A sum of squares for spinless fermions on a graph of seven sites and nine bonds

The c are fermion operators, and n = c†c. There are N particles. Enclose the lowest eigenvalue E₀ of
  (a) H = −n₁n₂ − n₁n₃ − n₁n₄ − n₁n₅ − n₂n₆ − n₃n₆ − n₄n₆ − n₅n₆ − n₆n₇ − (c†₁c₂ + c†₁c₃ + c†₁c₄ + c†₁c₅ + c†₂c₆ + c†₃c₆ + c†₄c₆ + c†₅c₆ + c†₆c₇ + h.c.); N = 2
  (b) H = 3n₁n₂ + 3n₁n₃ + 3n₁n₄ + 3n₁n₅ + 3n₂n₆ + 3n₃n₆ + 3n₄n₆ + 3n₅n₆ + 3n₆n₇ − (c†₁c₂ + c†₁c₃ + c†₁c₄ + c†₁c₅ + c†₂c₆ + c†₃c₆ + c†₄c₆ + c†₅c₆ + c†₆c₇ + h.c.); N = 2

Bounds are rounded outwards (lower ones down, upper ones up). Unless stated otherwise, percentages come from the rounded numbers as printed.

(a) The aim is to write the energy as a constant plus squares A†A, whose means cannot be negative. H is unchanged by complex conjugation and the site permutations (2 3 4 5) and (2 3). Average the ground state over the group that these generate, and write ≃ between operators that then have equal means. Then H ≃ −8c†₁c₂ − 8c†₂c₆ − 2c†₆c₇ − 4n₁n₂ − 4n₂n₆ − n₆n₇. Take
  A₁ = 7c₆ − 11c₇ + 11n₆c₇ − 7n₇c₆
    A₁†A₁ = 49n₆ + 121n₇ − 170n₆n₇ − (77c†₆c₇ + h.c.) ≃ 49n₆ + 121n₇ − 154c†₆c₇ − 170n₆n₇
  A₂ = c₁ − c₂ − c₄ − c₅ + c₆
    A₂†A₂ = n₁ + n₂ + n₄ + n₅ + n₆ − (c†₁c₂ + c†₁c₄ + c†₁c₅ − c†₁c₆ − c†₂c₄ − c†₂c₅ + c†₂c₆ − c†₄c₅ + c†₄c₆ + c†₅c₆ + h.c.) ≃ n₁ + 3n₂ + n₆ − 6c†₁c₂ + 2c†₁c₆ + 6c†₂c₃ − 6c†₂c₆
  A₃ = 3n₁c†₂ + 4n₂c†₁
    A₃†A₃ = 9n₁ + 16n₂ − 25n₁n₂ − (12c†₁c₂ + h.c.) ≃ 9n₁ + 16n₂ − 24c†₁c₂ − 25n₁n₂
  A₄ = 5c†₁ + 4c†₂ + 3c†₃ + 4c†₄ + 4c†₅ + 6c†₆
    A₄†A₄ = 118 − 25n₁ − 16n₂ − 9n₃ − 16n₄ − 16n₅ − 36n₆ − (20c†₁c₂ + 15c†₁c₃ + 20c†₁c₄ + 20c†₁c₅ + 30c†₁c₆ + 12c†₂c₃ + 16c†₂c₄ + 16c†₂c₅ + 24c†₂c₆ + 12c†₃c₄ + 12c†₃c₅ + 18c†₃c₆ + 16c†₄c₅ + 24c†₄c₆ + 24c†₅c₆ + h.c.) ≃ 118 − 25n₁ − 57n₂ − 36n₆ − 150c†₁c₂ − 60c†₁c₆ − 168c†₂c₃ − 180c†₂c₆
  A₅ = 4n₆ − 7c†₆c₅ − 3n₅n₆
    A₅†A₅ = 49n₅ + 16n₆ − 64n₅n₆ − (28c†₅c₆ + h.c.) ≃ 49n₂ + 16n₆ − 56c†₂c₆ − 64n₂n₆
  (Σn − 2) ≃ −2 + n₁ + 4n₂ + n₆ + n₇, whose mean is 0
Let W = A₁†A₁ + 30A₂†A₂ + 13A₃†A₃ + A₄†A₄ + 5A₅†A₅ − 122(Σn − 2), and compare it with the energy term by term:
operator | coefficient in W | in 80H
c†₁c₂ | 30·(−6) + 13·(−24) − 150 = −642 | −640
c†₂c₆ | 30·(−6) − 180 + 5·(−56) = −640 | −640
c†₆c₇ | −154 | −160
n₁n₂ | 13·(−25) = −325 | −320
n₂n₆ | 5·(−64) = −320 | −320
n₆n₇ | −170 | −80
n₆ | 49 + 30 − 36 + 5·16 − 122 = 1 | 0
n₇ | 121 − 122 = −1 | 0
n₁ | 30 + 13·9 − 25 − 122 = 0 | 0
c†₁c₆ | 30·2 − 60 = 0 | 0
n₂ | 30·3 + 13·16 − 57 + 5·49 − 122·4 = −2 | 0
c†₂c₃ | 30·6 − 168 = 12 | 0
1 | 118 − 122·(−2) = 362 | 0
So 80H ≃ W − 362 + 2n₂ − n₆ + n₇ + 2c†₁c₂ − 12c†₂c₃ − 6c†₆c₇ + 5n₁n₂ + 90n₆n₇. As ⟨W⟩ ≥ 0 and products of n's have means in [0, 1] and the other terms in [−½, ½], E₀ ≥ (−362 − 1 − 1 − 6 − 3)/80 = −4.6625.

For an upper bound, fill the orthogonal orbitals (4, 1, 1, 1, 1, −2, −4) and (1, 1, 1, 1, 1, 2, 1). Then γᵢⱼ = ⟨c†ᵢcⱼ⟩ is the sum of vᵢvⱼ/|v|² over the orbitals v, so γ₁₁ = γ₆₆ = γ₇₇ = 1/2, γ₂₂ = γ₃₃ = γ₄₄ = γ₅₅ = 1/8, γ₁₂ = γ₁₃ = γ₁₄ = γ₁₅ = 1/5, γ₂₆ = γ₃₆ = γ₄₆ = γ₅₆ = 3/20, γ₆₇ = 2/5. By Wick's theorem, ⟨nᵢnⱼ⟩ = γᵢᵢγⱼⱼ − γᵢⱼ², so ⟨n₁n₂⟩ = ⟨n₁n₃⟩ = ⟨n₁n₄⟩ = ⟨n₁n₅⟩ = 9/400, ⟨n₂n₆⟩ = ⟨n₃n₆⟩ = ⟨n₄n₆⟩ = ⟨n₅n₆⟩ = 1/25, ⟨n₆n₇⟩ = 9/100. This gives −8·(1/5) − 8·(3/20) − 2·(2/5) = −18/5 from the hopping and −4·(9/400) − 4·(1/25) − 9/100 = −17/50 from the interaction. So ⟨H⟩ = −3.94.

Hence −4.6625 ≤ E₀ ≤ −3.94, a gap of 20% of the energy that the trial state gains by hopping (3.6). Numerically (uncertified) E₀ ≈ −3.9844, so the lower bound has 94% of the slack. Of the unrounded lower bound's slack in the ground state, in shares rounded to add up, the squares in turn hold 5%, 4%, 25%, 3%, 34%, and the leftover terms 29%.

(b) Average as before. Then H ≃ −8c†₁c₂ − 8c†₂c₆ − 2c†₆c₇ + 12n₁n₂ + 12n₂n₆ + 3n₆n₇. Take
  A₁ = n₁c₅ − 5n₆c₅ − 3n₆c₇
    A₁†A₁ = n₁n₅ + 25n₅n₆ + 9n₆n₇ − 10n₁n₅n₆ + (15n₆c†₅c₇ − 3n₁n₆c†₅c₇ + h.c.) ≃ n₁n₂ + 25n₂n₆ + 9n₆n₇ + 30n₆c†₂c₇ − 10n₁n₂n₆ − 6n₁n₆c†₂c₇
  A₂ = 6c₁ − 5c₂ − c₃ − 2c₄ − 5c₅ + 4c₆ + 2n₁c₄ + 3n₆c₇
    A₂†A₂ = 36n₁ + 25n₂ + n₃ + 4n₄ + 25n₅ + 16n₆ − 4n₁n₄ + 9n₆n₇ − (30c†₁c₂ + 6c†₁c₃ + 12c†₁c₄ + 30c†₁c₅ − 24c†₁c₆ − 5c†₂c₃ − 10c†₂c₄ − 25c†₂c₅ + 20c†₂c₆ − 2c†₃c₄ − 5c†₃c₅ + 4c†₃c₆ − 10c†₄c₅ + 8c†₄c₆ + 20c†₅c₆ + 10n₁c†₂c₄ + 2n₁c†₃c₄ + 10n₁c†₄c₅ − 8n₁c†₄c₆ − 18n₆c†₁c₇ + 15n₆c†₂c₇ + 3n₆c†₃c₇ + 6n₆c†₄c₇ + 15n₆c†₅c₇ − 6n₁n₆c†₄c₇ + h.c.) ≃ 36n₁ + 55n₂ + 16n₆ − 156c†₁c₂ + 48c†₁c₆ + 114c†₂c₃ − 104c†₂c₆ − 4n₁n₂ + 9n₆n₇ − 44n₁c†₂c₃ + 16n₁c†₂c₆ + 36n₆c†₁c₇ − 78n₆c†₂c₇ + 12n₁n₆c†₂c₇
  A₃ = 6c†₁ + 4c†₂ + 4c†₃ + 6c†₄ + 3c†₅ + 8c†₆ − 4n₁c†₄ + 6n₆c†₇
    A₃†A₃ = 177 − 68n₁ − 16n₂ − 16n₃ − 36n₄ − 9n₅ − 28n₆ + 32n₁n₄ − 36n₆n₇ − (24c†₁c₂ + 24c†₁c₃ + 12c†₁c₄ + 18c†₁c₅ + 48c†₁c₆ + 16c†₂c₃ + 24c†₂c₄ + 12c†₂c₅ + 32c†₂c₆ + 24c†₃c₄ + 12c†₃c₅ + 32c†₃c₆ + 18c†₄c₅ + 48c†₄c₆ + 24c†₅c₆ + 48c†₆c₇ − 16n₁c†₂c₄ − 16n₁c†₃c₄ − 12n₁c†₄c₅ − 32n₁c†₄c₆ + 36n₆c†₁c₇ + 24n₆c†₂c₇ + 24n₆c†₃c₇ + 36n₆c†₄c₇ + 18n₆c†₅c₇ − 24n₁n₆c†₄c₇ + h.c.) ≃ 177 − 68n₁ − 77n₂ − 28n₆ − 156c†₁c₂ − 96c†₁c₆ − 212c†₂c₃ − 272c†₂c₆ − 96c†₆c₇ + 32n₁n₂ − 36n₆n₇ + 88n₁c†₂c₃ + 64n₁c†₂c₆ − 72n₆c†₁c₇ − 204n₆c†₂c₇ + 48n₁n₆c†₂c₇
  A₄ = c†₄c₆ − 12n₁n₄
    A₄†A₄ = n₆ + 144n₁n₄ − n₄n₆ − (12n₁c†₄c₆ + h.c.) ≃ n₆ + 144n₁n₂ − n₂n₆ − 24n₁c†₂c₆
  (Σn − 2) ≃ −2 + n₁ + 4n₂ + n₆ + n₇, whose mean is 0
Let W = 12A₁†A₁ + 2A₂†A₂ + A₃†A₃ + 4A₄†A₄ − 8(Σn − 2):
operator | in W | in 60H
c†₁c₂ | 2·(−156) − 156 = −468 | −480
c†₂c₆ | 2·(−104) − 272 = −480 | −480
c†₆c₇ | −96 | −120
n₁n₂ | 12 + 2·(−4) + 32 + 4·144 = 612 | 720
n₂n₆ | 12·25 + 4·(−1) = 296 | 720
n₆n₇ | 12·9 + 2·9 − 36 = 90 | 180
n₁n₂n₆ | 12·(−10) = −120 | 0
n₁n₆c†₂c₇ | 12·(−6) + 2·12 + 48 = 0 | 0
n₆c†₂c₇ | 12·30 + 2·(−78) − 204 = 0 | 0
n₁ | 2·36 − 68 − 8 = −4 | 0
c†₁c₆ | 2·48 − 96 = 0 | 0
n₆c†₁c₇ | 2·36 − 72 = 0 | 0
n₂ | 2·55 − 77 − 8·4 = 1 | 0
c†₂c₃ | 2·114 − 212 = 16 | 0
n₁c†₂c₃ | 2·(−44) + 88 = 0 | 0
n₆ | 2·16 − 28 + 4 − 8 = 0 | 0
n₁c†₂c₆ | 2·16 + 64 + 4·(−24) = 0 | 0
n₇ | −8 | 0
1 | 177 − 8·(−2) = 193 | 0
So 60H ≃ W − 193 + 4n₁ − n₂ + 8n₇ − 12c†₁c₂ − 16c†₂c₃ − 24c†₆c₇ + 108n₁n₂ + 424n₂n₆ + 90n₆n₇ + 120n₁n₂n₆. Thus E₀ ≥ (−193 − 1 − 6 − 8 − 12)/60 = −11/3 ≥ −3.6667.

For an upper bound, fill the orthogonal orbitals (−1, 0, 0, 0, 0, 2, 4) and (2, 1, 1, 1, 1, 1, 0). Then γ₁₁ = 31/63, γ₂₂ = γ₃₃ = γ₄₄ = γ₅₅ = γ₂₆ = γ₃₆ = γ₄₆ = γ₅₆ = 1/9, γ₆₆ = 19/63, γ₇₇ = 16/21, γ₁₂ = γ₁₃ = γ₁₄ = γ₁₅ = 2/9, γ₆₇ = 8/21. By Wick's theorem, ⟨n₁n₂⟩ = ⟨n₁n₃⟩ = ⟨n₁n₄⟩ = ⟨n₁n₅⟩ = 1/189, ⟨n₂n₆⟩ = ⟨n₃n₆⟩ = ⟨n₄n₆⟩ = ⟨n₅n₆⟩ = 4/189, ⟨n₆n₇⟩ = 16/189. This gives −8·(2/9) − 8·(1/9) − 2·(8/21) = −24/7 from the hopping and 12·(1/189) + 12·(4/189) + 3·(16/189) = 4/7 from the interaction. So ⟨H⟩ = −20/7 ≤ −2.8571.

Hence −3.6667 ≤ E₀ ≤ −2.8571, a gap of 24% of the energy that the trial state gains by hopping (3.429). Numerically E₀ ≈ −2.9702, so the lower bound has 86% of the slack. The squares hold under 1%, 7%, 15%, 3%, and the leftover terms 75%.